Extinction rate of a population with infection, infection at distance 2 and erosion

Each site of an infinite chain is empty (0) or holds a particle (1). Strings of adjacent sites change as follows, with * for any site, which stays as it is:
1 → 0 at rate 1
10 → 11 and 01 → 11 at rate 0.5 each
1*0 → 1*1 and 0*1 → 1*1 at rate 0.5 each
10 → 00 and 01 → 00 at rate 1.5 each
Bound the gap α above the empty state: the supremum of the rates at which the mean particle number decays exponentially from every finite start.

Bounds are rounded outwards (lower ones down, upper ones up). Percentages come from the printed bounds.

Let [w] count the occurrences of a pattern w, with * for any site, and let a prime denote the expected rate of change. Empty sites can be eliminated, as in [10] = [1] − [11]. Then
[1]′ = −2[1] + 2[11] − [1*1]
[11]′ = [1] − 5[11] + [1*1] + [111] + [1**1] − 0.5[1*11] − 0.5[11*1]
[1*1]′ = [1] + [11] − 9[1*1] + 2[111] + [1**1] + [1*11] + [11*1] + [1***1] − [1*1*1]
[111]′ = 2[11] + [1*1] − 9[111] + [1*11] + [11*1] + [1111] + 0.5[1**11] − 0.5[1*111] + 0.5[11**1] − 0.5[111*1]

Lower bounds. These equations need not close. It is enough to find a combination F, at least a multiple of the particle number, with F′ ≤ −γF in every finite configuration; then α ≥ γ.
- F = [1] has F′ = −2[1] + 2[11] − [1*1]. On the configurations 1, 11, 101, 111, 1001, 1011, 1101, 1111, −F′/F is 2.00, 1.00, 2.50, 1.00, 2.00, 1.67, 1.67, 1.00. In general −F′ − F = [010] + [101] ≥ 0, so α ≥ 1.
- F = 5[1] + 2[11] has F′ = −8[1] − 3[1*1] + 2[111] + 2[1**1] − [1*11] − [11*1]. On the configurations 1, 11, 101, 111, 1001, 1011, 1101, 1111, −F′/F is 1.60, 1.33, 1.90, 1.32, 1.40, 1.53, 1.53, 1.31. In general −F′ − 1.16F = 0.04[1] + 0.16[010] + 3[101] + 0.84[111] + 2[0001] + [0101] + [1010] ≥ 0, so α ≥ 1.16.
- F = 15[1] + 6[11] − [1*1] + [111] = 14[1] + 7[11] + [001] has F′ = −25[1] + [11] + [1*1] − 5[111] + 5[1**1] − 3[1*11] − 3[11*1] + [1111] − [1***1] + 0.5[1**11] + [1*1*1] − 0.5[1*111] + 0.5[11**1] − 0.5[111*1]. On the configurations 1, 11, 101, 111, 1001, 1011, 1101, 1111, −F′/F is 1.67, 1.36, 1.69, 1.35, 1.50, 1.42, 1.42, 1.35. In general −F′ − 1.25F = 1.25[010] + 0.25[101] + 1.75[111] + 4[0001] + 2.5[0101] + 2.5[1010] + 0.5[00010] + 0.5[01000] + [10001] ≥ 0, so α ≥ 1.25.

Upper bounds. Ending the process once its particles span more than 3 sites only speeds the decay. The shapes 1, 11, 101, 111 then have the generator G = [[−6,1,1,0], [5,−8,0,2], [8,0,−11,1], [0,5,1,−9]]. The vector f = (19, 32, 23, 31) has −Gf = (59, 99, 70, 96) ≤ 3.11f, so α ≤ 3.11. Widths 2, 4, 6, 9, 12 with f optimized give 4.56, 2.47, 1.81, 1.516, 1.450 (the last in 4 s).

An F with F′ ≥ −γF likewise gives α ≤ γ. Linear programs over the patterns up to each length, verified in integers, give:
length | α ≥ | α ≤ | seconds
1 | 1.00 | 3.00 | 0.2
2 | 1.17 | 1.54 | 0.2
3 | 1.28 | 1.474 | 0.2
4 | 1.366 | 1.439 | 0.3
5 | 1.380 | 1.434 | 0.4
6 | 1.400 | 1.432 | 0.8
8 | 1.418 | 1.431 | 17

So 1.418 ≤ α ≤ 1.431, a width of 0.91% of the upper bound. Counts of single sites reach 70% of the upper bound.